Sharing out the kinetic energy in HeH₄⁵⁺ as a piece of the body-centred cubic lattice

Nuclei 1–5, of charges 1, 1, 2, 1, 1, are fixed at (0,0,1), (1,1,0), (2,2,1), (3,3,2) and (4,2,3), in units of 1.2/√3. An electron in ℝ³, at distances r₁, …, r₅ from them, has H = −½Δ − 1/r₁ − 1/r₂ − 2/r₃ − 1/r₄ − 1/r₅ in atomic units. How well do fragments of fewer than 5 nuclei bound its ground energy E from below?

Bounds are rounded outwards (lower ones down, upper ones up). Gaps, and the percentages of them closed, come from the printed bounds.

The point group C₂ makes the sites within {1,5} and {2,4} equivalent. The distances are
site | to 1 | to 2 | to 3 | to 4 | to 5
1 | 0 | 1.2 | 1.96 | 3.02 | 3.39
2 | 1.2 | 0 | 1.2 | 2.4 | 3.02
3 | 1.96 | 1.2 | 0 | 1.2 | 1.96

If H is an average of Hamiltonians with charges on fewer sites, E is at least the average of their ground energies, since H's ground state is a trial state for each of these fragments. If each fragment's weight is shared among its images under C₂, it's enough to match the total charges 2 on {1,5}, 2 on {2,4} and 2 on {3}. Single atoms do best with charge 6 each and the weights 1/3, 1/3 and 1/3, which gives E ≥ −18. For more sites, a search with linear programs picks weights, and charges in steps of 0.5. Beyond pairs it skips some sets of sites, favouring the most spread out. Pairs are certified in spheroidal coordinates, larger fragments by Birman–Schwinger.

With nearest-neighbour pairs:
−½Δ − 4/r₁ − 2/r₂ (sites 1.2 apart) ≥ −9.691, weight 1/2
−½Δ − 2/r₂ − 4/r₃ (sites 1.2 apart) ≥ −9.691, weight 1/2
The charges add up: (1/2)(4) = 2 on {1,5}; (1/2)(2) + (1/2)(2) = 2 on {2,4}; (1/2)(4) = 2 on {3}. So E ≥ −(1/2)(9.691) − (1/2)(9.691) ≥ −9.691.

With all pairs:
−½Δ − 3/r₁ − 3/r₃ (sites 1.96 apart) ≥ −6.149, weight 2/3
−½Δ − 3/r₂ − 3/r₄ (sites 2.4 apart) ≥ −5.794, weight 1/3
The charges add up: (2/3)(3) = 2 on {1,5}; (1/3)(6) = 2 on {2,4}; (2/3)(3) = 2 on {3}. So E ≥ −(2/3)(6.149) − (1/3)(5.794) ≥ −6.031.

With triples:
−½Δ − 2/r₁ − 2/r₃ − 2/r₅ (sites 1.96, 3.39, 1.96 apart) ≥ −4.153, weight 1/2
−½Δ − 2/r₂ − 2/r₃ − 2/r₄ (sites 1.2, 2.4, 1.2 apart) ≥ −5.471, weight 1/2
The charges add up: (1/2)(4) = 2 on {1,5}; (1/2)(4) = 2 on {2,4}; (1/2)(2) + (1/2)(2) = 2 on {3}. So E ≥ −(1/2)(4.153) − (1/2)(5.471) ≥ −4.812.

With quadruples:
−½Δ − 1.5/r₁ − 1/r₂ − 2/r₃ − 1.5/r₄ (sites 1.2, 1.96, 3.02, 1.2, 2.4, 1.2 apart) ≥ −4.895, weight 3/4
−½Δ − 1.5/r₁ − 0.5/r₂ − 2/r₃ − 2/r₅ (sites 1.2, 1.96, 3.39, 1.2, 3.02, 1.96 apart) ≥ −4.281, weight 1/4
The charges add up: (3/4)(1.5) + (1/4)(3.5) = 2 on {1,5}; (3/4)(2.5) + (1/4)(0.5) = 2 on {2,4}; (3/4)(2) + (1/4)(2) = 2 on {3}. So E ≥ −(3/4)(4.895) − (1/4)(4.281) ≥ −4.742.

All 5 nuclei together, with 11 Sturmian shells each, give −4.716 ≤ E ≤ −4.688 in 2.1 s. Gaps are measured from −4.688.
fragments | site sets tried | lower | gap/(−E) | previous gap closed | added time
atoms | 3 | −18 | 284% | – | –
nearest-neighbour pairs | 2 | −9.691 | 107% | 62% | 0.2 s
all pairs | 6 | −6.031 | 29% | 73% | 0.2 s
triples | 5 | −4.812 | 2.6% | 91% | 7.0 s
quadruples | 3 | −4.742 | 1.2% | 56% | 15 s
About 20% of the last gap is slack in the fragments' own floors, judging by uncertified energies.

By weight, the chosen pairs are 2.11 apart, against 2.06 over all 10 pairs. Searching again without one pair and its equivalents takes −6.031 to −6.810 for {1,3} and −6.391 for {2,4}. The pair bound lets each fragment choose its own state, with these uncertified moments:
state | ⟨−½Δ⟩ | ⟨1/r⟩ at 1,5 | ⟨1/r⟩ at 2,4 | ⟨1/r⟩ at 3
{1,3}, charges 3, 3 | 4.11 | 1.71 | – | 1.71
{2,4}, charges 3, 3 | 4.30 | – | 1.68 | –
all 5 | 2.1 | 0.528 | 0.863 | 2.00
On average they pay 4.17 of kinetic energy for 10.2 of attraction, where the real state pays 2.1 for 6.8.

The nuclei repel by at least 8.414, so the −9.691 from nearest-neighbour pairs, unlike the atoms' bound, puts this geometry above −2, the energy of He⁺ and 4 distant bare nuclei.